Flux 0 or π in the extended Hubbard model on the chain of linked squares

Spin-½ electrons move on an infinite one-dimensional lattice with sites A, B, C and D in each cell. Each cell's bonds, with the far end's cell offset in brackets, are of two types:
  α (in squares): A–B, A–C, B–D, C–D, with t = 1, V = 1.5
  β (links): D–A(1), with t = 0.5, V = 0.75
Coordination numbers are 3 for A and D, and 2 for B and C.

  H = Σ_bonds [−t T_ij + V n_i n_j] + Σ_sites U d_i,

with T_ij = Σ_σ (c†_iσ c_jσ + h.c.), n_i = n_i↑ + n_i↓ and d_i = n_i↑ n_i↓. Here U = 3. In a second model t has the opposite sign on C–D and D–A(1), in every cell. Which has the lower ground-state energy per site e, at n = 1/4, 1/2, 1, 5/4 and 3/2 electrons per site?

Bounds are rounded outwards (lower ones down, upper ones up). Gaps come from the printed numbers.

Only the product of signs around a ring matters. The mean diagonal element of the k-th power of the matrix −t_ij sums closed walks of k steps. For k = 2 to 6 it is 2.125, 0, 9.03125, 0 and 39.8828125 in the first model, and 2.125, 0, 5.03125, 0 and 12.8828125 in the second, so rings of four sites tell them apart.

Lower bounds come from Anderson's argument. In a symmetry-averaged state equivalent terms have equal means, so one cell of H − μ Σ n_i has the same mean as any cluster operator h with the same total coefficient for each type of term. That mean is at least the lowest level of h over all particle numbers. The equivalent sites are A ~ D and B ~ C. In the second model the symmetries may change signs of c, so within a type a hopping on a reversed bond counts with a minus sign. The coefficients are optimized on the sites B0 C0 D0 A1, and then on A0 B0 C0 D0 A1 B1 C1, there with T_ij and S_i·S_j allowed on further pairs (S_i the spin at i), in 3 s a point. Sites are named by position, so B1 is site B of cell 1. Upper bounds are from matrix-product states of bond dimension up to 56. The gap between the two is given relative to the energy that the upper bound gains over uncorrelated sites, filled at random so as to minimize just the on-site terms.

For the first model at n = 1, with sites numbered from 1 as listed, the coefficients on four sites, at μ = 4.61, round to
  h = −4(T_13 + T_23)/2 − 0.5 T_34 + 5.71 d_3 + 0.29 d_4 + 6(d_1 + d_2)/2 + 6(n_1 n_3 + n_2 n_3)/2 + 0.75 n_3 n_4 − 8.57 n_3 − 0.65 n_4 − 9.22(n_1 + n_2)/2.
With 0, 1, 2, … electrons the lowest levels are about 0.00, −10.06, −15.90, −16.602, −16.598, −16.593, −16.592, −9.63, 2.12. The proved minimum gives e ≥ [−16.6022 + 4.61 × 4]/4 ≥ 0.4594. A separate certificate, not shown, has less rounded coefficients, and its own minimum over all particle numbers gives 0.4604.

The table's other lower bounds, including all those on 7 sites, come from separate certificates that are not shown. Unless stated otherwise, what follows uses the better lower bound in each row.
n | model | lower bound, 4 sites | lower bound, 7 sites | upper bound | uncorrelated sites | gap
1/4 | first | −0.5664 | −0.5156 | −0.5038 | 0.1055 | 1.9%
1/4 | second | −0.5664 | −0.3933 | −0.3881 | 0.1055 | 1.1%
1/2 | first | −0.7735 | −0.6730 | −0.6656 | 0.4219 | 0.68%
1/2 | second | −0.7735 | −0.5327 | −0.5279 | 0.4219 | 0.51%
1 | first | 0.4604 | 0.7759 | 0.7901 | 1.6875 | 1.6%
1 | second | 0.4604 | 0.5028 | 0.5046 | 1.6875 | 0.15%
5/4 | first | 1.8125 | 2.1789 | 2.2196 | 3.3867 | 3.5%
5/4 | second | 1.8125 | 2.2064 | 2.2246 | 3.3867 | 1.6%
3/2 | first | 4.0067 | 4.1388 | 4.1574 | 5.2969 | 1.6%
3/2 | second | 4.0067 | 4.2445 | 4.2475 | 5.2969 | 0.29%

The second energy minus the first lies, at
  n = 1/4: between −0.3933 + 0.5038 = 0.1105 and −0.3881 + 0.5156 = 0.1275, so the first model is lower.
  n = 1/2: between −0.5327 + 0.6656 = 0.1329 and −0.5279 + 0.6730 = 0.1451, so the first model is lower.
  n = 1: between 0.5028 − 0.7901 = −0.2873 and 0.5046 − 0.7759 = −0.2713, so the second model is lower.
  n = 5/4: between 2.2064 − 2.2196 = −0.0132 and 2.2246 − 2.1789 = 0.0457, so these bounds do not decide. The trial energies differ by 0.005.
  n = 3/2: between 4.2445 − 4.1574 = 0.0871 and 4.2475 − 4.1388 = 0.1087, so the first model is lower.
The 4-site bound has no ring in it, so it cannot tell the models apart. By continuity the two energies cross between n = 1/2 and 1, and between n = 1 and 3/2.